Bottom of the lowest band, from local energies, in a rectangular lattice with plane group p2mg

A particle in the infinite continuum has H = −∇² + V, where

V = −2.5 C₁ + 3 C₂
C₁ = sin x sin y
C₂ = sin x sin 2y

The coordinates are the phases bᵢ·r of the cell's reciprocal basis, so ∇² = ∂x² + 2∂y², with energies in units of ħ²b₁²/2m. Reciprocal vectors G = (h, j) have integer entries, and |G|² = h² + 2j². Bound the least energy E₀, which is measured from V's mean.

Bounds are rounded outwards (lower ones down, upper ones up). Percentages come from the printed numbers.

Term by term V ≥ −(2.5×1 + 3×1) = −5.5, and subdividing the cell proves V ≥ v = −4.89. To improve on E₀ ≥ −4.89, write H = (∇ + ∇S)†·(∇ + ∇S) + ε, with S real and periodic. Here ε = V + ∇²S − |∇S|² is the local energy of exp(−S). The first term is nonnegative and annihilates exp(−S), so min ε ≤ E₀ ≤ max ε (Barta).

Build S from C₁ and C₂. Each symmetrized wave C below has −∇²C = tC, so its coefficient in ∇Cᵢ·∇Cⱼ is that in CᵢCⱼ times (tᵢ + tⱼ − t)/2.

wave | t | size at most
C₁ | 3 | 1
C₂ | 9 | 1
C₃ = cos y | 2 | 1
C₄ = cos 2x | 4 | 1
C₅ = cos 2x cos y | 6 | 1
C₆ = cos 2y | 8 | 1
C₇ = cos 2x cos 2y | 12 | 1
C₈ = cos 3y | 18 | 1
C₉ = cos 2x cos 3y | 22 | 1
C₁₀ = cos 4y | 32 | 1
C₁₁ = cos 2x cos 4y | 36 | 1

C₁² = 1/4 − (1/4) C₄ − (1/4) C₆ + (1/4) C₇, so |∇C₁|² = 3/4 − (1/4) C₄ + (1/4) C₆ − (3/4) C₇
C₁C₂ = (1/4) C₃ − (1/4) C₅ − (1/4) C₈ + (1/4) C₉, so ∇C₁·∇C₂ = (5/4) C₃ − (3/4) C₅ + (3/4) C₈ − (5/4) C₉
C₂² = 1/4 − (1/4) C₄ − (1/4) C₁₀ + (1/4) C₁₁, so |∇C₂|² = 9/4 − (7/4) C₄ + (7/4) C₁₀ − (9/4) C₁₁

For S = s₁C₁ + s₂C₂, ε has mean −0.75 s₁² − 2.25 s₂², and its terms include C₁ times −2.5 − 3 s₁ and C₂ times 3 − 9 s₂.

The coefficients −5/6 and 1/3 would make ∇²S cancel V. Tuned for a term-by-term estimate, S = −0.084 C₁ + 0.33 C₂ gives
ε = −0.250317 − 2.248 C₁ + 0.03 C₂ + 0.0693 C₃ + 0.192339 C₄ − 0.04158 C₅ − 0.001764 C₆ + 0.005292 C₇ + 0.04158 C₈ − 0.0693 C₉ − 0.190575 C₁₀ + 0.245025 C₁₁.
The waves add up to at most 3.1348 in size, so E₀ ≥ −3.386.

Tuned for the true minimum, S = −0.36 C₁ + 0.26 C₂ gives
ε = −0.2493 − 1.42 C₁ + 0.66 C₂ + 0.234 C₃ + 0.1507 C₄ − 0.1404 C₅ − 0.0324 C₆ + 0.0972 C₇ + 0.1404 C₈ − 0.234 C₉ − 0.1183 C₁₀ + 0.1521 C₁₁.
At (π/2, π/2), ε ≈ −1.961, and subdivision proves −1.996 ≤ ε ≤ 1.80 everywhere.

Since min ε is concave in S, it can be maximized numerically, and then proved by subdivision. The listed waves join S in order of their terms' sizes in the last ε above. The shortfall is measured from the upper end of −0.87042 ≤ E₀ ≤ −0.87041, which Ritz's method and a Schur complement give in 451 fully symmetric functions (the ground state is positive, so it has that symmetry).

waves in S | rounded coefficients of C₁, C₂ | E₀ ≥ | relative shortfall | time
C₁ and C₂ | −0.36, 0.26 | −1.996 | 129% | 37 ms
+ C₃, C₉ | −0.70, 0.21 | −1.474 | 69% | 47 ms
+ C₄, C₅, C₁₁ | −0.67, 0.24 | −1.199 | 38% | 72 ms
+ C₆, C₇, C₈, C₁₀ | −0.70, 0.24 | −1.090 | 25% | 0.1 s
+ 11 more from the previous row's ε | −0.87, 0.24 | −0.921 | 5.8% | 0.4 s
+ 22 more from the previous row's ε | −0.90, 0.25 | −0.8777 | 0.84% | 1.6 s

Second-order perturbation theory gives −2.5²×(1/4)/3 − 3²×(1/4)/9 ≈ −0.7708, which is provably too high, by about 11% of |E₀|.

Scale V by λ, and compare the first row's bound and relative shortfall with those of the Schur complement on the 7 functions of least t, which lowers λV among the rest to a floor proved afresh for each λ. Barta's bounds use the unrounded coefficients.

λ | E₀ at most | floor of λV | rounded coefficients in S | Barta | Schur
0.25 | −0.048834 | −1.23 | −0.16, 0.083 | −0.2204 (351%) | −0.048845 (0.023%)
1 | −0.87041 | −4.89 | −0.36, 0.26 | −1.996 (129%) | −0.884 (1.6%)
4 | −9.92 | −19.6 | −0.72, 0.66 | −12.48 (26%) | −12.49 (26%)
16 | −57.9 | −78.2 | −1.4, 1.5 | −62.5 (7.9%) | −80.6 (39%)

Barta's bound is the higher only at λ = 4 and 16.